The equation of state of the Hubbard model on a chain with triangles and four sites per cell

Spin-½ electrons move on an infinite one-dimensional lattice with sites A, B, C and D in each cell. Each cell's bonds, with the far end's cell offset in brackets, are of five types:
  α: A–B
  β: A–C, A–D
  γ: C–D
  δ: C–C(1), D–D(1)
  ζ: D–C(1)
Coordination numbers are 3 for A, 1 for B, and 5 for C and D.

  H = −Σ_bonds t T_ij + Σ_sites U d_i,

with T_ij = Σ_σ (c†_iσ c_jσ + h.c.), n_i = n_i↑ + n_i↓ and d_i = n_i↑ n_i↓. Here t = 1 and U = 16. Let e(n) be the ground-state energy per site at n electrons per site. What do bounds on it prove about the chemical potential, the charge gap at n = 3/2 and phase separation?

Bounds are rounded outwards (lower ones down, upper ones up), and the lines' intercepts down; a tiny safety margin can shift even round values. Percentages come from the printed numbers.

Lower bounds come from Anderson's argument. In a symmetry-averaged state equivalent terms have equal means, so one cell of H − μ Σ n_i has the same mean as any cluster operator h with the same total coefficient for each type of term. That mean is at least the lowest level of h over all particle numbers, or the sum of these if several clusters share h. The equivalent sites are C ~ D. The coefficients are optimized on the sites A0 C0 D0 C1 (I) and A0 B0 C0 D0 (II), and then on C0 D0 A1 B1 C1 D1 C2 D2, there with T_ij and S_i·S_j allowed on further pairs (S_i the spin at i), in 7 s a point. Sites are named by position, so B1 is site B of cell 1. Upper bounds are from matrix-product states of bond dimension up to 56. The gap between the two is given relative to the energy that the upper bound gains over uncorrelated sites, filled at random so as to minimize just the on-site terms.

At n = 3/2, with sites numbered from 1 as listed, the coefficients on four sites, at μ = 16.56, round to
  h on I = −0.81 T_12 − 0.42 T_13 − 0.89 T_23 − 2 T_24 − T_34 + 6.91 d_1 + 11.8 d_2 + 2.69 d_3 + 15.02 d_4 − 7.1 n_1 − 12.19 n_2 − 2.93 n_3 − 15.3 n_4.
  h on II = −T_12 − 0.77(T_13 + T_14)/2 − 0.11 T_34 + 9.09 d_1 + 16 d_2 + 2.49(d_3 + d_4)/2 − 9.46 n_1 − 16.56 n_2 − 2.7(n_3 + n_4)/2.
With 0, 1, 2, … electrons the lowest levels are about 0.00, −16.42, −29.01, −36.12, −39.25, −40.877, −40.879, −40.47, −38.62 on I; 0.00, −16.70, −26.39, −28.21, −29.49, −30.47, −30.589, −30.584, −29.86 on II. The proved minima give e ≥ [−40.8795 − 30.5893 + 16.56 × 6]/4 ≥ 6.972. A separate certificate, not shown, has less rounded coefficients, and its own minima over all particle numbers give 6.973.

The table's other lower bounds, including all those on 8 sites, come from separate certificates that are not shown. Unless stated otherwise, what follows uses the better lower bound in each row. Each certificate holds at every density, as a line of slope μ below e(n).
n | lower bound, 4 sites | lower bound, 8 sites | upper bound | uncorrelated sites | gap | the better bound's line
1/8 | −0.559 | −0.530 | −0.496 | 0 | 6.9% | −0.084 − 3.573n
1/4 | −0.971 | −0.868 | −0.785 | 0 | 11% | −0.483 − 1.54n
1/2 | −1.396 | −1.054 | −0.984 | 0 | 7.1% | −0.883 − 0.342n
3/4 | −1.194 | −0.892 | −0.818 | 0 | 9.0% | −1.774 + 1.176n
1 | −0.432 | −0.252 | −0.223 | 0 | 13% | −8.305 + 8.053n
5/4 | 2.988 | 3.214 | 3.282 | 4.000 | 9.5% | −15.63 + 15.075n
3/2 | 6.973 | 7.133 | 7.233 | 8.000 | 13% | −17.214 + 16.231n
13/8 | 9.105 | 9.207 | 9.311 | 10.000 | 15% | −18.284 + 16.917n
7/4 | 11.324 | 11.382 | 11.448 | 12.000 | 12% | −19.697 + 17.759n
Exactly, e(0) = 0 and e(2) = 16.

Since e is convex, its slopes on either side of n lie between those of any chords to a lower and a higher density. The best chords give:
  n = 1/8: μ ≥ (−0.530 − 0)/0.125 ≥ −4.24 and μ ≤ (−0.785 + 0.530)/0.125 ≤ −2.04
  n = 1/4: μ ≥ (−0.868 + 0.496)/0.125 ≥ −2.98 and μ ≤ (−0.984 + 0.868)/0.25 ≤ −0.46
  n = 1/2: μ ≥ (−1.054 + 0.785)/0.25 ≥ −1.08 and μ ≤ (−0.818 + 1.054)/0.25 ≤ 0.95
  n = 3/4: μ ≥ (−0.892 + 0.984)/0.25 ≥ 0.36 and μ ≤ (−0.223 + 0.892)/0.25 ≤ 2.68
  n = 1: μ ≥ (−0.252 + 0.818)/0.25 ≥ 2.26 and μ ≤ (3.282 + 0.252)/0.25 ≤ 14.14
  n = 5/4: μ ≥ (3.214 + 0.223)/0.25 ≥ 13.74 and μ ≤ (7.233 − 3.214)/0.25 ≤ 16.08
  n = 3/2: μ ≥ (7.133 − 3.282)/0.25 ≥ 15.40 and μ ≤ (11.448 − 7.133)/0.25 ≤ 17.26
  n = 13/8: μ ≥ (9.207 − 3.282)/0.375 ≥ 15.80 and μ ≤ (11.448 − 9.207)/0.125 ≤ 17.93
  n = 7/4: μ ≥ (11.382 − 7.233)/0.25 ≥ 16.59 and μ ≤ (16 − 11.382)/0.25 ≤ 18.48
The charge gap at n = 3/2, the jump of the slope, is at most 17.26 − 15.40 = 1.86. Chords cannot show that it is positive.

If two densities coexist, e is linear between them. That rules out these pairs, and any that enclose them:
  0 and 1/4: mixed with weights 1/2 and 1/2, they have energy at least −0.434, but e(1/8) ≤ −0.496;
  1/8 and 1/2: mixed with weights 2/3 and 1/3, they have energy at least −0.705, but e(1/4) ≤ −0.785;
  1/4 and 3/4: mixed with weights 1/2 and 1/2, they have energy at least −0.880, but e(1/2) ≤ −0.984;
  1/2 and 1: mixed with weights 1/2 and 1/2, they have energy at least −0.653, but e(3/4) ≤ −0.818;
  3/4 and 5/4: mixed with weights 1/2 and 1/2, they have energy at least 1.161, but e(1) ≤ −0.223;
  1 and 3/2: mixed with weights 1/2 and 1/2, they have energy at least 3.440, but e(5/4) ≤ 3.282;
  5/4 and 7/4: mixed with weights 1/2 and 1/2, they have energy at least 7.298, but e(3/2) ≤ 7.233;
  13/8 and 2: mixed with weights 2/3 and 1/3, they have energy at least 11.471, but e(7/4) ≤ 11.448.

At a given μ the density minimizes e − μn. A line a + sn and a trial value Φ of e − μn then require a + (s − μ)n ≤ Φ.
  At μ = 0.5 the state with n = 1/2 reaches −1.234, so n ≥ (−1.234 + 0.883)/(−0.342 − 0.5) ≥ 0.41 and n ≤ (−1.234 + 1.774)/(1.176 − 0.5) ≤ 0.80.
  At μ = 5 the state with n = 1 reaches −5.223, so n ≥ (−5.223 + 1.774)/(1.176 − 5) ≥ 0.90 and n ≤ (−5.223 + 8.305)/(8.053 − 5) ≤ 1.01.
  At μ = 9 the state with n = 1 reaches −9.223, so n ≥ (−9.223 + 8.305)/(8.053 − 9) ≥ 0.96 and n ≤ (−9.223 + 15.630)/(15.075 − 9) ≤ 1.06.
  At μ = 13.5 the state with n = 1 reaches −13.723, so n ≥ (−13.723 + 8.305)/(8.053 − 13.5) ≥ 0.99 and n ≤ (−13.723 + 15.630)/(15.075 − 13.5) ≤ 1.22.